Handy–Bessis bounds for a planar rotor in the potential cos 2φ + 6 cos 3φ

A planar rotor has H = n² + V in units of its rotational constant, with V = cos 2φ + 6 cos 3φ and n = −i d/dφ on functions of period 2π. V has local minima of −6.53 at φ ≈ ±1.08; a local minimum of −5.00 at φ = π; local maxima of 5.53 at φ ≈ ±2.13; a local maximum of 7.00 at φ = 0. Bound the lowest level, E₀.

Bounds, including derived ones, are rounded outwards (lower ones down, upper ones up). Widths come from the printed numbers.

The lowest state has no node, so cₜ = ∫ψ cos tφ dφ are the moments of a positive measure. For a test function h, (H − E)h = R with
  R = −h″ + (cos 2φ + 6 cos 3φ − E)h.
At E = E₀, ∫Rψ dφ = 0. Taking h = cos tφ gives
  3cₜ₊₃ + 0.5cₜ₊₂ + [t² − E]cₜ + 0.5cₜ₋₂ + 3cₜ₋₃ = 0
With c₀ = 1, in terms of E, c₁ and c₂,
  c₃ = (E − c₂)/6
  c₄ = (−E − 18c₁ + 12Ec₁ − 35c₂)/36
  c₅ = (−36 + E − 198c₁ − 12Ec₁ − 253c₂ + 72Ec₂)/216
  c₆ = (−1260 − 649E + 72E² − 18c₁ + 12Ec₁ + 901c₂ − 144Ec₂)/1296
  c₇ = (1260 + 1801E − 144E² + 12978c₁ − 15132Ec₁ + 864E²c₁ + 38123c₂ − 2376Ec₂)/7776

Their Toeplitz matrix must be positive. Where that fails, some h has R > 0, which the integral above forbids at E₀. At E = −2.2,
  h = 1990 + 770 cos φ − 700 cos 2φ − 1100 cos 3φ − 100 cos 4φ + 100 cos 5φ + 100 cos 6φ + cos 7φ
  h″ = −770 cos φ + 2800 cos 2φ + 9900 cos 3φ + 1600 cos 4φ − 2500 cos 5φ − 3600 cos 6φ − 49 cos 7φ
  R = 728 − 101 cos φ + 210 cos 2φ + 355 cos 3φ + 193 cos 4φ + 70.5 cos 5φ + 470 cos 6φ − 198.8 cos 7φ + 350 cos 8φ + 300.5 cos 9φ + 3 cos 10φ
R is positive, with minimum 31 at φ ≈ ±0.454. As h > 0 too, the local energy E + R/h exceeds E, and E₀ > −2.2 (Barta).
At E = −1.7,
  h = −1920 − 1700 cos φ + 1260 cos 2φ + 1200 cos 3φ + 260 cos 4φ − 170 cos 5φ − 100 cos 6φ − cos 7φ
  h″ = 1700 cos φ − 5040 cos 2φ − 10800 cos 3φ − 4160 cos 4φ + 4250 cos 5φ + 3600 cos 6φ + 49 cos 7φ
  R = 966 − 280 cos φ − 218 cos 2φ + 85 cos 3φ + 79 cos 4φ − 159.5 cos 5φ − 40 cos 6φ + 644.3 cos 7φ − 560 cos 8φ − 300.5 cos 9φ − 3 cos 10φ
R is positive, with minimum 21 at φ ≈ ±1.42. Here h changes sign at φ ≈ ±2.61. Kept only where h < 0, so that hR < 0, the test function is a trial state of energy below E, so E₀ < −1.7.
The table has the best bounds found as more moments are used, each with an exactly checked h. Diagonalization guides the search for E. The interval's width is relative to the first excitation energy, E₁ − E₀ ≈ 0.211.

moments up to | largest parity block | E₀ | width | seconds
harmonic 4 | 3 | [−6.35, 5.78] | 57 | 0.04
harmonic 6 | 4 | [−3.46, 0.04] | 17 | 0.04
harmonic 8 | 5 | [−3.09, −0.68] | 11 | 0.04
harmonic 10 | 6 | [−2.17, −1.80] | 1.8 | 0.05
harmonic 12 | 7 | [−2.006, −1.987] | 0.090 | 0.06
harmonic 14 | 8 | [−1.9995, −1.9932] | 0.030 | 0.06
harmonic 16 | 9 | [−1.99654, −1.99614] | 0.0019 | 0.08
harmonic 20 | 11 | [−1.9963394, −1.9963377] | 8.1×10⁻⁶ | 0.1
harmonic 24 | 13 | [−1.996338545, −1.996338544] | 4.7×10⁻⁹ | 0.2

Perturbation theory about the free rotor multiplies its lowest state by 1 + h₁ + h₂ + …, with
  h₁ = (−3 cos 2φ − 8 cos 3φ)/12
  h₂ = (31200 cos φ + 225 cos 4φ + 1248 cos 5φ + 1600 cos 6φ)/28800
Its energy term vanishes at order 3. Its partial sums, of the terms as rounded, compare with the best bounds on E₀ as follows.

order | energy term | sum | (sum − nearer bound)/(E₁ − E₀)
0 and 1 | 0 | 0 | 9.5
2 | −2.125 | −2.1250 | −0.61
4 | ≈ −0.1277 | −2.2527 | −1.2
5 | 245/768 ≈ 0.3190 | −1.9337 | 0.30
6 | ≈ −0.2545 | −2.1882 | −0.91

Let E* be the lowest level for V = cos 2φ + 3 cos 3φ. With test functions h,
  R = −h″ + (cos 2φ + 3 cos 3φ − E)h
  1.5cₜ₊₃ + 0.5cₜ₊₂ + [t² − E]cₜ + 0.5cₜ₋₂ + 1.5cₜ₋₃ = 0
  c₃ = (E − c₂)/3
  c₄ = (−E − 9c₁ + 6Ec₁ − 8c₂)/9
  c₅ = (−9 + E − 18c₁ − 6Ec₁ − 64c₂ + 18Ec₂)/27
At E = −0.72,
  h = 28000 + 8000 cos φ − 8500 cos 2φ − 9000 cos 3φ − 500 cos 4φ + 700 cos 5φ + 400 cos 6φ + cos 7φ
  h″ = −8000 cos φ + 34000 cos 2φ + 81000 cos 3φ + 8000 cos 4φ − 17500 cos 5φ − 14400 cos 6φ − 49 cos 7φ
  R = 2410 − 240 cos φ + 680 cos 2φ + 1470 cos 3φ − 408.5 cos 4φ + 754.5 cos 5φ + 938 cos 6φ − 350.28 cos 7φ + 1250 cos 8φ + 600.5 cos 9φ + 1.5 cos 10φ
R is positive, with minimum 380 at φ ≈ ±1.12. Also h > 0, so E* > −0.72.
At E = −0.6,
  h = −26900 − 9200 cos φ + 9200 cos 2φ + 9000 cos 3φ + 560 cos 4φ − 700 cos 5φ − 400 cos 6φ − cos 7φ
  h″ = 9200 cos φ − 36800 cos 2φ − 81000 cos 3φ − 8960 cos 4φ + 17500 cos 5φ + 14400 cos 6φ + 49 cos 7φ
  R = 1960 − 180 cos φ + 850 cos 2φ + 150 cos 3φ − 105.5 cos 4φ + 379.5 cos 5φ − 860 cos 6φ + 440.4 cos 7φ − 1250 cos 8φ − 600.5 cos 9φ − 1.5 cos 10φ
R is positive, with minimum 180 at φ ≈ ±2.19. Here h < 0, so the local energy E + R/h is below E, and E* < −0.6.
Moments up to harmonic 24 put E* in [−0.656519057, −0.656519056], and E* − E₀ in [1.339819487, 1.339819489].